Inner projections for two charged anyons with statistics parameter 1/5 in a trap

Two anyons in a plane gain the phase exp(iπα), α = 1/5, on exchange, and their wavefunction vanishes at contact. They have H = ½(p₁² + p₂² + r₁² + r₂²) + V in oscillator units, with V = 3/r at distance r. E is the lowest level with relative angular momentum α and an unexcited centre of mass.

Bounds are rounded outwards (lower ones down, upper ones up). Gaps come from the printed numbers.

Write the state as f(r) times the free r^(1/5) exp(−r²/4). On f, H = 11/5 + K + V, and means ⟨…⟩ have the weight r^(7/5) exp(−r²/2). Here Krᵏ = k rᵏ − k(k + 2/5) rᵏ⁻², so Kr = −(7/5)/r + r and Kr² = −24/5 + 2r². Its levels are 0, 2, 4, 6, … ⟨Krᵏ⟩ = 0 and ⟨r⟩ = μ = √2 Γ(17/10)/Γ(6/5) ≈ 1.399535 give ⟨r⁻¹⟩ = (5/7)μ, ⟨r²⟩ = 12/5, ⟨r³⟩ = (17/5)μ, ⟨r⁴⟩ = 264/25 and ⟨r⁵⟩ = (459/25)μ.

Schwarz's inequality gives V ≥ |g⟩⟨g|/⟨g²/V⟩ for any g. Choosing g = (K − ε)f makes this weaker repulsion solvable: it lifts as many of K's levels above ε as the quadratic form G = ⟨fg⟩ + ⟨g²/V⟩ has negative directions. Try f = 1 + (15/7)r, with Kf = −3/r + (15/7)r and 1/V = r/3:
⟨f²⟩ = ⟨1 + (30/7)r + (225/49)r²⟩ = 1 + (30/7)μ + 540/49 = 589/49 + (30/7)μ
⟨f Kf⟩ = ⟨−3/r − 45/7 + (15/7)r + (225/49)r²⟩ = −(15/7)μ − 45/7 + (15/7)μ + 540/49 = 225/49
⟨rf²⟩ = ⟨r + (30/7)r² + (225/49)r³⟩ = μ + 72/7 + (765/49)μ = 72/7 + (814/49)μ
⟨rf Kf⟩ = ⟨−3 − (45/7)r + (15/7)r² + (225/49)r³⟩ = −3 − (45/7)μ + 36/7 + (765/49)μ = 15/7 + (450/49)μ
⟨r(Kf)²⟩ = ⟨9/r − (90/7)r + (225/49)r³⟩ = (45/7)μ − (90/7)μ + (765/49)μ = (450/49)μ.
So G ≈ 8.8761 − 28.016ε + 11.178ε², negative from 0.372 to 2.134. K's next level is 2, so this proves only E − 11/5 ≥ 2. This f has the exact cusp, so (K + V)f = 45/7 + (15/7)r, with mean 2.20482 and variance 0.184. Temple's bound would need a mean below the free level 2.

At ε = 2.135, two levels must be lifted:
f = 1 + 0.19r − 0.37r²
g = −0.266/r − 0.359 − 0.21565r + 0.04995r²
⟨fg⟩ ≈ −0.3650
⟨g²/V⟩ ≈ 0.2659;
f = 1 + 2.1r + r²
g = −2.94/r − 6.935 − 2.3835r − 0.135r²
⟨fg⟩ ≈ ⟨−2.94/r − 13.109 − 19.887r − 12.07535r² − 2.667r³ − 0.135r⁴⟩ ≈ −86.9777
⟨g²/V⟩ ≈ ⟨2.8812/r + 13.5926 + 20.70307r + 11.28432r² + 2.517841r³ + 0.214515r⁴ + 0.006075r⁵⟩ ≈ 86.9322.
G ≈ [[−0.0991, 3.51×10⁻⁵], [3.51×10⁻⁵, −0.0455]] is negative definite, so E − 11/5 ≥ 2.135. Bazley's projection on 1, 2, 4, 8 and 16 of K's eigenfunctions gives 2.000, 2.117, 2.124, 2.1292 and 2.1321.

Building f from the first n of 1, r, r², …, with Rayleigh–Ritz in the same, encloses E − 11/5. Gaps are relative to V's shift of this level, about 2.14.
n | lower | upper | gap | time
2 | 1.99 | 2.17 | 8.4% | 10 ms
3 | 2.135864 | 2.135901 | 0.0017% | 10 ms
4 | 2.13588838 | 2.13588882 | 2.1×10⁻⁵% | 10 ms
6 | 2.13588871926 | 2.13588871982 | 2.6×10⁻⁸% | 20 ms
So 4.33588871926 ≤ E ≤ 4.33588871982.